Effective mass along ∇x from the ground state's density, in a hexagonal lattice with plane group p6mm

In the infinite continuum, H = −∇² + (∇²√ρ)/√ρ has ground state √ρ, where

ρ = 1 − 0.35 C₁ + 0.5 C₂
C₁ = cos x + cos y + cos(x − y)
C₂ = cos(2x − y) + cos(x − 2y) + cos(x + y)

The coordinates are the phases of the reciprocal basis vectors, in which ∇² = ∂x² + ∂x∂y + ∂y². For small k along ∇x the lowest band is φ|k|². Bound φ = m/m*, which is also a mean-field condensate's superfluid fraction at this density.

Bounds are rounded outwards (lower ones down, upper ones up). Percentages come from the printed numbers.

For periodic u, the state √ρ exp(iκ(x + u)) has energy κ²J, where J = ⟨ρ|∇(x + u)|²⟩ is a mean over the cell. The best u is exact to order κ², so φ = min J. Subdividing the cell proves 0.12 ≤ ρ ≤ 3.03, so φ ≥ 0.12. By Cauchy–Schwarz, any conserved current also gives a lower bound. A uniform one gives φ ≥ 1/⟨1/ρ⟩ ≥ 0.52. At fixed x, ρ averages to 1 − 0.35 cos x, so the best u(x) gives the harmonic mean of that, φ ≤ 0.94.

Any u has a residual r = ∇·ρ∇(x + u), and correcting it would lower J by exactly ⟨r (−∇·ρ∇)⁻¹ r⟩. Replacing ρ there by its extremes puts the minimum between J − R/0.12 and J − R/3.03, where R = ⟨r (−∇²)⁻¹ r⟩. These eleven waves are needed, with −∇²f = tf:

wave | t | mean square
f₁ = sin x | 1 | 1/2
f₂ = sin y + sin(x − y) | 1 | 1
f₃ = sin(2x − y) + sin(x + y) | 3 | 1
f₄ = sin 2x | 4 | 1/2
f₅ = sin 2y + sin(2x − 2y) | 4 | 1
f₆ = sin(3x − y) + sin(2x + y) | 7 | 1
f₇ = sin(3x − 2y) + sin(x + 2y) | 7 | 1
f₈ = sin(2x − 3y) − sin(x − 3y) | 7 | 1
f₉ = sin 3x | 9 | 1/2
f₁₀ = sin 3y + sin(3x − 3y) | 9 | 1
f₁₁ = sin(4x − 2y) + sin(2x + 2y) | 12 | 1

∇x·∇C₁ = −f₁ − 0.5 f₂ and ∇x·∇C₂ = −1.5 f₃. So u = 0 has r = 0.35 f₁ + 0.175 f₂ − 0.75 f₃ and R = 0.35²×(1/2)/1 + 0.175²×1/1 + 0.75²×1/3 ≈ 0.2794, giving −1.33 ≤ φ ≤ 0.91, which gains nothing from below. Next vary u in f₁, f₂ and f₃.

−∇·(C₁∇f₁) = (1/4) f₂ + (3/4) f₃ + f₄
−∇·(C₂∇f₁) = (1/4) f₂ + (1/2) f₅ + (5/4) f₆
−∇·(C₁∇f₂) = (1/2) f₁ − (1/4) f₂ + (3/4) f₃ + f₅
−∇·(C₂∇f₂) = (1/2) f₁ − (1/4) f₂ + f₄ − (1/2) f₅ + (5/4) f₇ + (5/4) f₈
−∇·(C₁∇f₃) = (3/2) f₁ + (3/4) f₂ + 3 f₄ + (3/2) f₅ + (9/4) f₆ + (9/4) f₇
−∇·(C₂∇f₃) = (3/4) f₃ + (9/2) f₉ + (9/4) f₁₀ + 3 f₁₁

With coefficients c₁, c₂ and c₃, J = 1 − 0.35 c₁ − 0.35 c₂ + 1.5 c₃ + 0.5 c₁² + 0.075 c₁c₂ − 0.525 c₁c₃ + 0.9625 c₂² − 0.525 c₂c₃ + 3.375 c₃². Near its minimum, u = 0.24 f₁ + 0.12 f₂ − 0.19 f₃ has J ≈ 0.792 and
r = 0.00125 f₁ + 0.000625 f₂ − 0.01425 f₃ − 0.1755 f₄ − 0.08775 f₅ − 0.299625 f₆ − 0.224625 f₇ − 0.075 f₈ + 0.4275 f₉ + 0.21375 f₁₀ + 0.285 f₁₁.
Then R ≈ 0.0487 (its largest parts being 26% from f₆, 21% from f₉ and 15% from f₇), so 0.38 ≤ φ ≤ 0.78. The best u has the symmetry of ∇x·∇ρ, and all such waves up to a cutoff give:

symmetrized waves in u | J ≤ | φ ≥ | φ ≤ | width/(1 − φ) | time
3 with t ≤ 3 | 0.80 | 0.37 | 0.78 | 153% | 6 ms
8 with t ≤ 7 | 0.76 | 0.61 | 0.76 | 56% | 0.8 ms
19 with t ≤ 19 | 0.737 | 0.714 | 0.736 | 8.2% | 0.7 ms
42 with t ≤ 43 | 0.7323 | 0.7272 | 0.7321 | 1.8% | 13 ms
94 with t ≤ 100 | 0.73134 | 0.73115 | 0.73133 | 0.067% | 4 ms
207 with t ≤ 223 | 0.7312919 | 0.7312895 | 0.7312919 | 0.00089% | 22 ms

So 1.3674430 ≤ m*/m ≤ 1.3674476. Second order in ρ − 1 gives 1 − 0.2794, which is provably too low, by about 4.0% of 1 − φ.

Changing the modulation gives:

ρ | second order | certified φ
1 − 0.175 C₁ + 0.25 C₂ | 0.930 | [0.936, 0.937]
1 + 0.5 C₂ | 0.813 | [0.801, 0.802]